Anticommuting sets for a Kitaev–Γ model on an infinite chain

Each site has a spin ½ with Pauli matrices X, Y, Z, and a string is a product of these. H is the sum of h over all shifts of the site numbers. Enclose the ground-state energy per site, e₀, for
  (a) h = −2X₁X₂ + Y₁Z₂ + Z₁Y₂
  (b) h = −4X₁X₂ + Y₁Z₂ + Z₁Y₂
  (c) h = 3X₁X₂ − Y₁Z₂ − Z₁Y₂

Bounds are rounded outwards (lower ones down, upper ones up). Percentages come from the rounded numbers as printed.

(a) Giving each term its own lowest eigenvalue, e₀ ≥ −4. After averaging the state over shifts, a string and its shifts have the same mean. These terms anticommute:
  X₁X₂ with Y₂Z₃, Z₂Y₃
  Y₁Z₂ with X₂X₃, Y₂Z₃
  Z₁Y₂ with X₂X₃, Z₂Y₃
A sum Σ aP of mutually anticommuting strings squares to Σ a², so it is at least −√(Σ a²). Splitting the terms into such groups,
  Z₁Y₂ − 2X₂X₃ ≥ −√(1 + 4) = −√5
  Y₁Z₂ ≥ −1
and e₀ ≥ −1 − √5 ≥ −3.2361.

Putting a = ⟨P⟩ gives Σ⟨P⟩² ≤ 1 on any such set. These inequalities can be added with weights, even where the sets overlap. The weighted sets
  1 × {Y₁Z₂, X₂X₃}
  1 × {Z₁Y₂, X₂X₃}
add up to 2⟨X₁X₂⟩² + ⟨Y₁Z₂⟩² + ⟨Z₁Y₂⟩² ≤ 2. By Cauchy–Schwarz, with each squared coupling divided by its coefficient in that sum,
  ⟨h⟩² ≤ 2·(4/2 + 1 + 1) = 8,
so e₀ ≥ −2√2 ≥ −2.8285.

For an upper bound, take the state (unnormalized, with Z = 1 on ↑), repeated every two sites:
  6|↑↑⟩ + (5 − 3i)|↑↓⟩ + (5 − 3i)|↓↑⟩ + 6|↓↓⟩ on sites 1 and 2, with ⟨X₁⟩ = ⟨X₂⟩ = 6/7, ⟨Y₁⟩ = ⟨Z₁⟩ = ⟨Y₂⟩ = ⟨Z₂⟩ = 0, ⟨X₁X₂⟩ = 1, ⟨Y₁Z₂⟩ = ⟨Z₁Y₂⟩ = −18/35
A term's mean is the product of its parts' means in the blocks. The terms of h and of its shift by 1 give e₀ ≤ [−2 − 18/35 − 18/35 − 2·(6/7)·(6/7)]/2 = −551/245 ≤ −2.2489.

Hence −2.8285 ≤ e₀ ≤ −2.2489, a gap of 26% of the trial energy's depth below the spectrum's mean (at 0). A ring of 12 sites gives −2.487 (uncertified).

(b) Term by term, e₀ ≥ −6. Grouping the terms,
  Z₁Y₂ − 4X₂X₃ ≥ −√(1 + 16) = −√17
  Y₁Z₂ ≥ −1
and e₀ ≥ −1 − √17 ≥ −5.1232.

The weighted sets
  1 × {Y₁Z₂, X₂X₃}
  1 × {Z₁Y₂, X₂X₃}
add up to 2⟨X₁X₂⟩² + ⟨Y₁Z₂⟩² + ⟨Z₁Y₂⟩² ≤ 2. By Cauchy–Schwarz,
  ⟨h⟩² ≤ 2·(16/2 + 1 + 1) = 20,
so e₀ ≥ −2√5 ≥ −4.4722.

For an upper bound, take the state, repeated every two sites:
  4|↑↑⟩ + (4 − i)|↑↓⟩ + (4 − i)|↓↑⟩ + 4|↓↓⟩ on sites 1 and 2, with ⟨X₁⟩ = ⟨X₂⟩ = 32/33, ⟨Y₁⟩ = ⟨Z₁⟩ = ⟨Y₂⟩ = ⟨Z₂⟩ = 0, ⟨X₁X₂⟩ = 1, ⟨Y₁Z₂⟩ = ⟨Z₁Y₂⟩ = −8/33
The terms of h and of its shift by 1 give e₀ ≤ [−4 − 8/33 − 8/33 − 4·(32/33)·(32/33)]/2 = −4490/1089 ≤ −4.1230.

Hence −4.4722 ≤ e₀ ≤ −4.1230, a gap of 8.5% of the trial energy's depth below the spectrum's mean (at 0). A ring of 12 sites gives −4.248.

(c) Term by term, e₀ ≥ −5. Grouping the terms,
  −Z₁Y₂ + 3X₂X₃ ≥ −√(1 + 9) = −√10
  −Y₁Z₂ ≥ −1
and e₀ ≥ −1 − √10 ≥ −4.1623.

The weighted sets
  1 × {Y₁Z₂, X₂X₃}
  1 × {Z₁Y₂, X₂X₃}
add up to 2⟨X₁X₂⟩² + ⟨Y₁Z₂⟩² + ⟨Z₁Y₂⟩² ≤ 2. By Cauchy–Schwarz,
  ⟨h⟩² ≤ 2·(9/2 + 1 + 1) = 13,
so e₀ ≥ −√13 ≥ −3.6056.

For an upper bound, take the uniform mixture with X₁X₂ = X₂X₃ = −1, repeated every two sites. Only products of the fixed strings have nonzero means, so ⟨Y₁Z₂⟩ = ⟨Z₁Y₂⟩ = ⟨Y₂Z₃⟩ = ⟨Z₂Y₃⟩ = 0. The terms of h and of its shift by 1 give e₀ ≤ [3·(−1) + 3·(−1)]/2 = −3.

Hence −3.6056 ≤ e₀ ≤ −3, a gap of 20% of the trial energy's depth below the spectrum's mean (at 0). A ring of 12 sites gives −3.000.